Ground-state conditions on ⟨YY⟩ for the spin-1/2 anisotropic XY model in a field on a bond-depleted checkerboard lattice, J = (1, 1, 1, 1), η = −0.5, h = 1.5

Spins 1/2 with Pauli matrices X, Y, Z sit on an infinite checkerboard lattice with 1/3 of its bonds removed. Its 2D cell has four sites (A1, A2, B, C), and B(1,0) is B shifted by (1,0) cells. Each cell's eight bonds form four symmetry classes:
class 1, J₁ = 1: A1–B, A2–B (making three-site paths)
class 2, J₂ = 1: A1–B(1,0), A2–B(1,0) (making three-site paths)
class 3, J₃ = 1: A1–C, A2–C(0,1) (making three-site paths)
class 4, J₄ = 1: A1–A1(1,0), A2–A2(1,0) (making chains)
H = Σ J (XᵢXⱼ + η YᵢYⱼ) − h Σ Zᵢ counts each bond once, with η = −0.5 and h = 1.5. Bound y₁, the mean of ⟨YY⟩ over the class-1 bonds, from both sides, for every periodic state that has the least energy per site, e.

Bounds and ranges are rounded outwards (lower ends down, upper ends up), and a tiny safety margin can shift even round values. Widths and percentages come from the printed numbers.

Let x₁, x₂, x₃, x₄ be the means of ⟨XX⟩ over each class, y₁, y₂, y₃, y₄ those of ⟨YY⟩ over each class and m(A), m(B), m(C) those of ⟨Z⟩ over each letter's sites. Then e = 0.5 x₁ + 0.5 x₂ + 0.5 x₃ + 0.5 x₄ − 0.25 y₁ − 0.25 y₂ − 0.25 y₃ − 0.25 y₄ − 0.75 m(A) − 0.375 m(B) − 0.375 m(C). A ground state is stationary, ⟨[H, O]⟩ = 0 for any local O. It is also stable, ⟨P†[H, P]⟩ ≥ 0, as no local operator P can lower its energy (Bratteli–Kishimoto–Robinson). Both conditions are linear in the state, so they survive averaging over symmetries.

Call A1 site 0 and its neighbours B, B(1,0), C, A1(1,0), A1(−1,0) sites 1 to 5. Then
  [H, X₀]/2i = −1.5 Y₀ + 0.5 Z₀Y₁ + 0.5 Z₀Y₂ + 0.5 Z₀Y₃ + 0.5 Z₀Y₄ + 0.5 Z₀Y₅
  [H, Y₀]/2i = 1.5 X₀ + Z₀X₁ + Z₀X₂ + Z₀X₃ + Z₀X₄ + Z₀X₅
For P = aX₀ + ibY₀, stability reads a²(1.5 m(A) + 0.5 y₁ + 0.5 y₂ + 0.5 y₃ + y₄) + 2ab(−1.5) + b²(1.5 m(A) − x₁ − x₂ − x₃ − 2x₄) ≥ 0 for all real a and b. In particular a = ±b gives 3m(A) + 0.5 y₁ + 0.5 y₂ + 0.5 y₃ + y₄ − x₁ − x₂ − x₃ − 2x₄ − 3 ≥ 0 and 3m(A) + 0.5 y₁ + 0.5 y₂ + 0.5 y₃ + y₄ − x₁ − x₂ − x₃ − 2x₄ + 3 ≥ 0.
Stationarity of Y₀X₁, with equivalent strings merged and A2 as site 6 and A2(−1,0) as site 7, is
  m(A) + 0.5 m(B) + 1.5 x₁ − 1.5 y₁ + 0.5 ⟨Y₀Z₁Y₅⟩ + 0.5 ⟨Y₀Z₁Y₆⟩ + 0.5 ⟨Y₀Z₁Y₇⟩ + ⟨Z₀X₁X₂⟩ + ⟨Z₀X₁X₃⟩ + ⟨Z₀X₁X₄⟩ + ⟨Z₀X₁X₅⟩ = 0.

Any state bounds e from above. These repeat a unit along the given cell vectors, perhaps with commuting or disjoint gates on top, so that interval arithmetic can evaluate them on the infinite lattice.
optimized unit | repeated by | e ≤
eight unentangled spins | (2,0) (0,1) | −1.6981
eight spins with 16 commuting gates exp(−iθSᶻSᶻ), one a bond, in local axes | (2,0) (0,1) | −1.9955
one 16-site cluster | (4,0) (0,1) | −1.9184
one 16-site cluster joined by four 4-site gates | (4,0) (0,1) | −2.0243

The matrix ⟨P†Q⟩ over any list of operators is positive semidefinite in every state. A ground state averaged over symmetries keeps its energy, so entries can be equated under translations and 2 point operations, and many vanish or coincide by spin symmetries and time reversal. Optimizing over the remaining entries, or moments, is a semidefinite program, whose dual certificate is verified in interval arithmetic. Lists are centred on A1, B and C, with 1 included, and reach is the sum of an operator's sites' distances from the centre, in bonds. This positivity uses X, Y, Z to reach 2 (48+45+33); H's own bond strings to reach 2 (14+12+4); other Pauli strings on bonds to reach 2 (49+42+14). Stability uses X, Y, Z to reach 1 (18+15+9); bond strings to reach 1 (45+36+18). The equations come from those short products O of two listed operators whose commutator needs no new moment. Each row minimizes and maximizes y₁, and also e where no trial energy is assumed.
row | constraints | moments | equations | y₁ | width, of the possible 2 | e | seconds for y₁
1 | positivity, and e at most the unentangled state's | 850 | 0 | −0.315 to 0.904 | 61% | ≥ −2.0634 | 0.7
2 | positivity, and e at most the best trial state's | 850 | 0 | 0.129 to 0.549 | 21% | ≥ −2.0634 | 0.8
3 | positivity and stationarity, with no trial state | 850 | 38 | −0.957 to 0.977 | 97% | −2.0621 to 2.4077 | 0.7
4 | row 3, and stability for P on one site | 850 | 38 | −0.143 to 0.811 | 48% | −2.0621 to −1.4999 | 0.8
5 | row 3, and stability for sums of one-site operators | 850 | 38 | −0.015 to 0.642 | 33% | −2.0620 to −1.5161 | 0.9
6 | row 5, with bond strings in those sums | 1196 | 101 | 0.182 to 0.474 | 15% | −2.0620 to −1.9167 | 3
7 | row 6 without stationarity | 1196 | 0 | 0.117 to 0.562 | 22% | −2.0634 to −1.9125 | 2
8 | row 6, and e at most the best trial state's | 1196 | 101 | 0.222 to 0.442 | 11% | ≥ −2.0620 | 3
9 | row 8 with longer lists | 3497 | 101 | 0.251 to 0.396 | 7.3% | ≥ −2.0539 | 24

Row 9 takes products of spins two steps apart to reach 2 (162+126+81) for positivity. The trial energy alone (row 2) leaves a window of 0.42, stability and stationarity alone (row 6) leave 0.292, and together (row 8) they leave 0.22. With no wavefunction at all, the conditions prove e ≤ −1.9167, which beats the unentangled state but not the best one.

The rows' certificates aren't printed. Row 9 gives the best lower bound on e, and a trial state the best upper one. So −2.0539 ≤ e ≤ −2.0243, which is 0.3262 to 0.3558 below the unentangled state's −1.6981. Diagonalizing 16 sites with periods (2,1) (2,−1) gives an uncertified −2.0397.
The result is 0.251 ≤ y₁ ≤ 0.396, from row 9. The unentangled state has 0.000, which is ruled out, and the best trial state has 0.293. Row 8 also bounds other symmetry-averaged means:
mean | proved range
x₁ | −0.382 to −0.126
x₂ | −0.382 to −0.126
x₃ | −0.532 to −0.272
XX on A1–C(−1,0) (2 steps apart) | −0.129 to 0.380
XX on A1–A2 (2 steps apart) | −0.345 to 0.449
XX on A1–A2(1,−1) (3 steps apart) | −0.517 to 0.314

At other fields, row 6 needs no trial state to give:
h | y₁ | e | width of e's range, relative to its lower end
0.5 | −0.244 to 0.897 | −1.4833 to −0.7241 | 51%
1 | 0.050 to 0.705 | −1.7236 to −1.3706 | 20%
2 | 0.223 to 0.329 | −2.4570 to −2.3943 | 2.6%
2.5 | 0.219 to 0.260 | −2.8840 to −2.8558 | 0.98%
3.5 | 0.184 to 0.194 | −3.7899 to −3.7819 | 0.21%